A gap by homotopy, when a simple bound is too crude: 8 electrons in 7 orbitals of the cyanomethyl anion

The cyanomethyl anion (C₂H₂N⁻, SMILES N#C[CH2-], with its heavy atoms numbered from the left). Its heavy atoms lie in the xy plane. Bond lengths in Å: N–C2 1.18; C2–C3 1.35; C3–H4, C3–H5 1.09. We keep 8 electrons in 7 delocalized RHF/cc-pVDZ orbitals, named by their main parts, and freeze the other 14. Filled in the mean field: 1 = σ(C3–H4) + σ(C3–H5), 2 = σ(C3–H4) − σ(C3–H5) − πz(N–C2), 3 = πz(N–C2), 4 = π(C2–C3). Empty: 5 = πz*(N–C2), 6 = σ*(C3–H4) + σ*(C3–H5), 7 = πz*(N–C2) − σ*(C3–H4) + σ*(C3–H5).
H = Σ h_pq E_pq + ½ Σ (pq|rs) (E_pq E_rs − δ_qr E_ps), where E_pq = a†_p↑ a_q↑ + a†_p↓ a_q↓. It is defined by its integrals rounded to whole millihartree, with h_pq = h_qp and (pq|rs) = (qp|rs) = (rs|pq). Only the (pq|pq) of at least 1 and the others of size 30 or more are shown.
h11 = −3236, h22 = −2916, h33 = −2183, h44 = −2737, h55 = −1912, h66 = −2291, h77 = −2240, h16 = −401, h23 = −227, h25 = −136, h27 = 337, h35 = 241, h37 = 163, h57 = 164
(11|11) = 579, (11|22) = 471, (11|33) = 253, (11|44) = 430, (11|55) = 256, (11|66) = 549, (11|77) = 493, (22|22) = 445, (22|33) = 292, (22|44) = 400, (22|55) = 305, (22|66) = 454, (22|77) = 467, (33|33) = 443, (33|44) = 282, (33|55) = 451, (33|66) = 248, (33|77) = 297, (44|44) = 476, (44|55) = 302, (44|66) = 415, (44|77) = 442, (55|55) = 489, (55|66) = 252, (55|77) = 314, (66|66) = 553, (66|77) = 489, (77|77) = 535
(12|12) = 118, (13|13) = 27, (14|14) = 43, (15|15) = 12, (16|16) = 111, (17|17) = 42, (23|23) = 71, (24|24) = 16, (25|25) = 39, (26|26) = 56, (27|27) = 86, (34|34) = 3, (35|35) = 120, (36|36) = 14, (37|37) = 31, (45|45) = 5, (46|46) = 25, (47|47) = 16, (56|56) = 16, (57|57) = 57, (67|67) = 88
(11|16) = 86, (11|23) = 107, (11|27) = −44, (11|35) = −59, (11|57) = −78, (22|16) = 37, (22|23) = 66, (22|27) = −46, (22|35) = −54, (22|57) = −48, (33|23) = −73, (33|35) = 48, (33|57) = 69, (44|16) = 87, (44|23) = 40, (44|25) = 35, (44|27) = −81, (44|35) = −50, (44|37) = −41, (44|57) = −30, (55|23) = −77, (55|35) = 37, (55|57) = 79, (66|16) = 75, (66|23) = 101, (66|27) = −33, (66|35) = −58, (66|57) = −79, (77|16) = 64, (77|23) = 71, (77|27) = −82, (77|35) = −56, (77|37) = −35, (77|57) = −58
(12|13) = 56, (12|26) = −49, (12|56) = 36, (12|67) = −93, (13|67) = −45, (16|27) = −70, (16|37) = −31, (17|26) = −40, (23|57) = −59, (25|35) = −39, (25|37) = −31, (26|67) = 48, (27|37) = 30, (35|37) = 32, (56|67) = −35

The aim is a proved window on the lowest singlet level of one symmetry, starting from an operator below H whose levels can be written down. The exact low levels and their states were computed first, by diagonalization. No proof relies on them, but they were used to pose the problem, and help to choose the symmetry, where to start, which bounds to try or keep and when to stop. A ket such as |22u2d00⟩ is the normalized, spin-adapted configuration with those occupations n1, n2, …, where u and d are single electrons that raise and lower the running spin by ½ (Condon–Shortley phases, creators in orbital order). Numbers are shown rounded, so 0.00 need not be exactly zero, and bounds are rounded outwards. Any number whose inputs aren't all shown comes from unrounded values, and a list of the lowest or largest may stop within a tie.

Setting up
Every term of H conserves the parity of n1 + n4 + n6. E₁ ≤ E₂ ≤ … are the levels of H on the 254 singlet configurations of 8 electrons with n1 + n4 + n6 even.
Measure energies from ⟨2222000|H|2222000⟩ = −12245. The mean field of |2222000⟩, F_pq = h_pq + Σ_r n_r [(pq|rr) − ½(pr|rq)], has F11 = −537, F22 = −350, F33 = −187, F44 = −99, F55 = 540, F66 = 835 and F77 = 983, with the rest at most 2 in size.
The lowest diagonal energies:
  |2222000⟩ at 0
  ⟨22u2d00|H|22u2d00⟩ = F55 − F33 − (33|55) + 2(35|35) = 540 + 187 − 451 + 2·120 = 516 (πz → πz*(N–C2))
  ⟨222u0d0|H|222u0d0⟩ = F66 − F44 − (44|66) + 2(46|46) = 835 + 99 − 415 + 2·25 = 569
  ⟨2u22d00|H|2u22d00⟩ = F55 − F22 − (22|55) + 2(25|25) = 540 + 350 − 305 + 2·39 = 663

A trial state for E₁
Let ψ be the normalized lowest state in a trial space of selected configurations, with the mean μ (an upper bound), the residual r = (H − μ)ψ and the variance σ² = |r|². Select |2222000⟩. Then μ = 0.0 and σ² = 76100. Adding a configuration f, with residual r and Δ = H_ff − μ, should lower μ by the second-order gain √(Δ²/4 + r²) − Δ/2 ≈ r²/Δ. Each addition cancels its share of σ², but brings new residuals.
Candidates to add:
  |2202200⟩ (πz² → πz*(N–C2)²): r = 120, Δ = 822, gain 17, share 19%
  |2202u0d⟩: r = 45, Δ = 1366, gain 1.5, share 3%
  |2ud2200⟩: r = 55, Δ = 1116, gain 2.7, share 4%
  |2022020⟩: r = 56, Δ = 1664, gain 1.9, share 4%
  |2022002⟩: r = 86, Δ = 1950, gain 3.8, share 10%
  |ud220ud⟩: r = 110, Δ = 2055.5, gain 5.9, share 16%
  |0222020⟩: r = 111, Δ = 1902, gain 6.5, share 16%
Add all but |2202u0d⟩ and |2022020⟩, the best five of these for μ. Then μ = −37.4 and σ² = 29400. Choosing by share gives μ = −35.7, σ² = 30400. If the first level is E and the second is at least β > μ, then ⟨(H − E)(H − β)⟩ ≥ 0 gives Temple's bound E ≥ μ − σ²/(β − μ), whose last term is the loss.

Dropping every square
For any occupations ν, put ρ_pp = n_p − ν_p and, for p < q, ρ_pq = E_pq + E_qp. With a and b running over these pairs, H = c + Σ u_a ρ_a + W, where W = ½ Σ (a|b) ρ_a ρ_b and u_pq = h_pq + Σ_r [ν_r (pq|rr) − ½(pr|rq)]. Any part of W with a positive definite matrix is a sum of squares and can be dropped, as in Onsager's argument.
Take ν from |2222000⟩, so that u_pq = F_pq + ½ Σ_r (ν_r − 1)(pr|rq):
  u11 = −537 + ½(579 + 118 + 27 + 43 − 12 − 111 − 42) = −236
  u22 = −350 + ½(118 + 445 + 71 + 16 − 39 − 56 − 86) = −115.5
  u33 = −187 + ½(27 + 71 + 443 + 3 − 120 − 14 − 31) = 2.5
  u44 = −99 + ½(43 + 16 + 3 + 476 − 5 − 25 − 16) = 147
  u55 = 540 + ½(12 + 39 + 120 + 5 − 489 − 16 − 57) = 347
  u66 = 835 + ½(111 + 56 + 14 + 25 − 16 − 553 − 88) = 609.5
  u77 = 983 + ½(42 + 86 + 31 + 16 − 57 − 88 − 535) = 730.5
  u25 = −1 + ½(−29 + 9 − 29 + 4 − 28 + 25 − 6) = −28
  u14 = 7, u16 = 5.5, u23 = 17, u27 = −8, u35 = −2.5, u37 = −16, u46 = −3.5, u57 = 2
There W has the mean ½ Σ (pq|pq)⟨ρ_pq²⟩ = 12 + 111 + 42 + 39 + 56 + 86 + 120 + 14 + 31 + 5 + 25 + 16 = 557, so c = −557. The rounded matrix (a|b) is positive definite, by an exact check, once 1 is added to each (pq|pq) with p < q. As ρ_pq² ≤ 4, this shows that W ≥ −½·1·4·21 = −42. That leaves the one-electron operator −195 + Σ u_pq E_pq. Rotating the orbitals within each symmetry to diagonalize u turns its diagonal into −236.2, −119.5, 4.4, 147.1, 348.7, 609.6 and 730.9. The lowest fillings in this sector:
  2222000, one singlet: −195 − 2·236.2 − 2·119.5 + 2·4.4 + 2·147.1 = −603.4
  2212100, one singlet: −603.4 − 4.4 + 348.7 = −259.1
  2220200, one singlet: −603.4 − 2·147.1 + 2·348.7 = −200.2
  2221010, one singlet: −603.43 − 147.1 + 609.56 = −141.0
  2122100, one singlet: −603.4 + 119.5 + 348.7 = −135.2
  2202200, one singlet: −603.4 − 2·4.4 + 2·348.7 = 85.2
  2212001, one singlet: −603.4 − 4.4 + 730.9 = 123.1
So E₁ ≥ −604, E₂ ≥ −260, E₅ ≥ −136 and E₆ ≥ 85. With β = −260, which isn't above μ, there's no bound yet.

Putting the squares back gradually
Call that one-electron operator B. As V = H − B ≥ 0, every level of H(s) = B + sV rises with s. So start from a level of B that is high enough, and raise s, so that the level below rises towards it. A lower bound on that level there holds for all larger s, which leaves one level fewer to follow (Goerisch's and Plum's homotopy).
The eigenvalues θ₁ ≤ θ₂ ≤ … of H in a trial space of selected configurations (Ritz values) bound the levels from above. Their unit vectors φ_k, with the largest coefficient positive, have residuals r_k = (H − θ_k)φ_k outside that space. Lehmann's bound is Temple's for m states at once. If level m + 1 is at least β > θ_m, then levels 1 to m are at least the eigenvalues, in order, of the matrix L_kl = θ_k δ_kl − r_k·r_l/√((β − θ_k)(β − θ_l)). For every s, select the 218 configurations with at most four electrons moved from |2222000⟩. Each bound is L's top eigenvalue. At each stage, scan all the remaining s up to 1, in steps of 0.02, and take the one with the highest bound plus 15s, which favours long steps. The rows show that s, up to two others near it and the one nearest the estimate. The homotopy was run from each of B's levels 3 to 8, in each of three trial spaces. The run below was picked, among those of at most four stages that raise s at least twice, for a wide gap at a low cost. A run with more stages reached β = 113 (computed).
At s = 0, θ₅ = −135 belongs to 0.98|2u22d00⟩ − 0.14|22u2d00⟩ + …, in which ⟨V⟩ = 803. So it should reach β = 85 near s = 220/803 = 0.27. From the scan:
  s = 0.18: θ₅ = 18.7, L55 = 18.7 − 3.00/66.3 = 18.7, level 5 ≥ 18
  s = 0.22: θ₅ = 65.4, L55 = 65.4 − 6.81/19.6 = 65.1, level 5 ≥ 65
  s = 0.26: θ₅ = 111.4, too far
  s = 0.28: θ₅ = 134.1, too far
Take s = 0.22, so E₅ ≥ 65.
At s = 0.22, θ₄ = 37 belongs to 0.98|2u22d00⟩ − 0.09|22u2d00⟩ + …, in which ⟨V⟩ = 763. So it should reach β = 65 near s = 0.22 + 28/763 = 0.26. From the scan:
  s = 0.22: θ₄ = 36.6, L44 = 36.58 − 1.25/28.4 = 36.5, level 4 ≥ 36
  s = 0.24: θ₄ = 51.8, L44 = 51.8 − 1.72/13.2 = 51.7, level 4 ≥ 51
  s = 0.26: θ₄ = 67.0, too far
Take s = 0.24, so E₄ ≥ 51.
At s = 0.24, θ₃ = 25 belongs to 0.99|222u0d0⟩ − 0.07|2u2udd0⟩ + …, in which ⟨V⟩ = 677. So it should reach β = 51 near s = 0.24 + 26/677 = 0.28. From the scan:
  s = 0.24: θ₃ = 25.3, L33 = 25.3 − 6.20/25.7 = 25.1, level 3 ≥ 25
  s = 0.26: θ₃ = 38.8, L33 = 38.8 − 8.49/12.2 = 38.1, level 3 ≥ 38
  s = 0.28: θ₃ = 52.3, too far
Take s = 0.26, so E₃ ≥ 38.
At s = 0.26, θ₂ = −58 belongs to 0.99|22u2d00⟩ + 0.09|2u22d00⟩ + …, in which ⟨V⟩ = 759. So it should reach β = 38 near s = 0.26 + 96/759 = 0.39. From the scan:
  s = 0.34: θ₂ = 2.3, L22 = 2.26 − 8.07/35.7 = 2.0, level 2 ≥ 2
  s = 0.38: θ₂ = 32.2, L22 = 32.24 − 12.5/5.76 = 30.1, level 2 ≥ 30
  s = 0.42: θ₂ = 62.1, too far
Take s = 0.38, so E₂ ≥ 30.

Closing the window on E₁
With β = 30, E₁ ≥ −37.4 − 29400/67.4 = −474. From here, aim for a window of at most 2 on E₁.

Improving the trial state for E₁
The largest |r| are 58 on |2ud2u0d⟩, 55 on |2202u0d⟩ and 53 on |u2d20ud⟩. Totals above each cut:
  above 20: 17 configurations, gain 15, share 90%
  above 10: 26 configurations, gain 16, share 97%
  above 5: 36 configurations, gain 17, share 99%
  above 3: 52 configurations, gain 17, share 99.6%
This step's goal is to bring the window on E₁ below 1.84. Of the cuts on |r| that were tried (50, 30, 20, 10, 5 and 3), take the highest that meets the goal. Add all above 3, and then any whose new residuals are above it, which takes the trial space from six to 79 configurations. Then μ = −55.48 and σ² = 154. So E₁ ≥ −55.477 − 154/85.5 = −57.28.

Result
So E₁ lies in [−57.28, −55.47], a window of 1.81. Diagonalization gives E₁ = −55.550 and E₂ = 481 (computed).

A second case: 4 electrons in 4 orbitals of the cyanomethyl anion with its C3–H4 and C3–H5 bonds stretched to 1.95 Å

The cyanomethyl anion (C₂H₂N⁻, SMILES N#C[CH2-], with its heavy atoms numbered from the left), with its C3–H4 and C3–H5 bonds stretched from 1.09 to 1.95 Å. We keep 4 electrons in 4 delocalized RHF/cc-pVDZ orbitals, named by their main parts, and freeze the other 18. Filled in the mean field: 1 = σ(C3–H4) + σ(C3–H5), 2 = σ(C3–H4) − σ(C3–H5). Empty: 3 = σ*(H4–C3–H5), 4 = σ*′(H4–C3–H5).
Now H has these integrals:
h11 = −1197, h22 = −1082, h33 = −1000, h44 = −902, h13 = 132, h24 = 88
(11|11) = 378, (11|22) = 334, (11|33) = 398, (11|44) = 385, (22|22) = 339, (22|33) = 353, (22|44) = 351, (33|33) = 442, (33|44) = 418, (44|44) = 500
(12|12) = 97, (13|13) = 116, (14|14) = 35, (23|23) = 81, (24|24) = 84, (34|34) = 68
(11|13) = −65, (11|24) = −33, (22|13) = 3, (22|24) = 2, (33|13) = −72, (33|24) = −30, (44|13) = −90, (44|24) = −94
(12|14) = 23, (12|23) = 72, (12|34) = 75, (13|24) = 82, (14|23) = 45, (14|34) = 13, (23|34) = 52

The aim is a proved window on the lowest singlet level of one symmetry, starting from an operator below H whose levels can be written down. Again the exact levels and states were used to pose the problem, and help to choose the symmetry, where to start, which bounds to try or keep and when to stop.

Setting up
Every term of H conserves the parity of n2 + n4. E₁ ≤ E₂ ≤ … are the levels of H on the 12 singlet configurations of 4 electrons with n2 + n4 even.
Measure energies from ⟨2200|H|2200⟩ = 2h11 + 2h22 + (11|11) + (22|22) + 4(11|22) − 2(12|12) = −2·1197 − 2·1082 + 378 + 339 + 4·334 − 2·97 = −2699. The mean field of |2200⟩ has F11 = −248, F22 = −172, F33 = 305 and F44 = 451, with the rest at most 1 in size.
The lowest diagonal energies:
  |2200⟩ at 0
  ⟨u2d0|H|u2d0⟩ = F33 − F11 − (11|33) + 2(13|13) = 305 + 248 − 398 + 2·116 = 387
  ⟨2u0d|H|2u0d⟩ = F44 − F22 − (22|44) + 2(24|24) = 451 + 172 − 351 + 2·84 = 440
  |2020⟩ at 485, |0220⟩ at 566

A trial state for E₁
Select |2200⟩. Then μ = 0.0 and σ² = 48500.
Candidates to add:
  |2020⟩: r = 81, Δ = 485, gain 13, share 14%
  |2002⟩: r = 84, Δ = 849, gain 8.2, share 15%
  |uudd⟩: r = −64, Δ = 750, gain 5.4, share 8%
  |udud⟩: r = −127, Δ = 764, gain 21, share 33%
  |0220⟩: r = 116, Δ = 566, gain 23, share 28%
  |0202⟩: r = 35, Δ = 806, gain 1.5, share 3%
Add all but |uudd⟩ and |0202⟩, the best four of these for μ. Then μ = −65.2 and σ² = 6460.

Dropping every square
Take ν from |2200⟩, so that u_pq = F_pq + ½ Σ_r (ν_r − 1)(pr|rq):
  u11 = −248 + ½(378 + 97 − 116 − 35) = −86
  u22 = −172 + ½(97 + 339 − 81 − 84) = −36.5
  u33 = 305 + ½(116 + 81 − 442 − 68) = 148.5
  u44 = 451 + ½(35 + 84 − 68 − 500) = 226.5
  u13 = 1 + ½(−65 + 72 + 72 − 13) = 34
  u24 = 1 + ½(23 + 2 − 52 + 94) = 34.5
There W has the mean ½ Σ (pq|pq)⟨ρ_pq²⟩ = 116 + 35 + 81 + 84 = 316, so c = −316. The rounded matrix (a|b) is positive definite, by an exact check, once 1 is added to each (pq|pq) with p < q. As ρ_pq² ≤ 4, this shows that W ≥ −½·1·4·6 = −12. That leaves the one-electron operator −83 + Σ u_pq E_pq. Rotating the orbitals within each symmetry to diagonalize u turns its diagonal into −90.8, −41.0, 153.3 and 231.0. The lowest fillings in this sector:
  2200, one singlet: −83 − 2·90.8 − 2·41.0 = −346.6
  1210, one singlet: −346.56 + 90.83 + 153.3 = −102.4
  2101, one singlet: −346.6 + 40.95 + 230.95 = −74.7
  2020, one singlet: −346.6 + 2·41.0 + 2·153.3 = 42.0
  0220, one singlet: −346.56 + 2·90.83 + 2·153.33 = 141.8
  1111, two singlets: −346.6 + 90.8 + 41.0 + 153.3 + 231.0 = 169.5
So E₁ ≥ −347, E₂ ≥ −103, E₄ ≥ 42 and E₅ ≥ 141. With β = −103, which isn't above μ, there's no bound yet.

Putting the squares back gradually
For every s, select the 11 configurations with at most three electrons moved from |2200⟩. The homotopy was run from each of B's levels 3 to 8, in each of two trial spaces. The run below was picked, among those of at most four stages that raise s at least twice, for a wide gap at a low cost. A run with more stages reached β = 110 (computed).
At s = 0, θ₄ = 42 belongs to 1.00|2020⟩, in which ⟨V⟩ = 443. So it should reach β = 141 near s = 99/443 = 0.22. From the scan:
  s = 0.1: θ₄ = 85.4, L44 = 85.4 − 10.5/55.6 = 85.2, level 4 ≥ 85
  s = 0.14: θ₄ = 102.3, L44 = 102.3 − 21.0/38.7 = 101.8, level 4 ≥ 101
  s = 0.22: θ₄ = 135.1, L44 = 135.06 − 49.9/5.94 = 126.7, level 4 ≥ 126
Take s = 0.22, so E₄ ≥ 126.
At s = 0.22, θ₃ = 52 belongs to 0.88|2u0d⟩ + 0.40|u2d0⟩ + …, in which ⟨V⟩ = 540. So it should reach β = 126 near s = 0.22 + 74/540 = 0.36. From the scan:
  s = 0.32: θ₃ = 104.9, L33 = 104.9 − 0.0478/21.1 = 104.9, level 3 ≥ 104
  s = 0.34: θ₃ = 115.1, L33 = 115.1 − 3.24/10.9 = 114.8, level 3 ≥ 114
  s = 0.36: θ₃ = 125.2, L33 = 125.189 − 12.54/0.811 = 109.7, level 3 ≥ 109
Take s = 0.34, so E₃ ≥ 114.
At s = 0.34, θ₂ = 34 belongs to 0.82|u2d0⟩ − 0.47|2u0d⟩ + …, in which ⟨V⟩ = 330. So it should reach β = 114 near s = 0.34 + 80/330 = 0.58. From the scan:
  s = 0.52: θ₂ = 89.1, L22 = 89.1 − 63.8/24.9 = 86.5, level 2 ≥ 86
  s = 0.58: θ₂ = 105.8, L22 = 105.75 − 86.9/8.25 = 95.2, level 2 ≥ 95
  s = 0.62: θ₂ = 116.5, too far
Take s = 0.58, so E₂ ≥ 95.

Closing the window on E₁
With β = 95, E₁ ≥ −65.2 − 6460/160 = −106. From here, aim for a window of at most 2 on E₁.

Improving the trial state for E₁
The largest |r| are 53 on |0022⟩, 38 on |u0d2⟩ and 32 on |0202⟩. This step's goal is to bring the window on E₁ below 1.8. Of the cuts on |r| that were tried (50, 30 and 20), take the highest that meets the goal. Add all above 20, which takes the trial space from five to 10 configurations. Then μ = −71.57 and σ² = 111. So E₁ ≥ −71.568 − 111/167 = −72.24.

Result
So E₁ lies in [−72.24, −71.56], a window of 0.68. Diagonalization gives E₁ = −71.759 and E₂ = 208 (computed).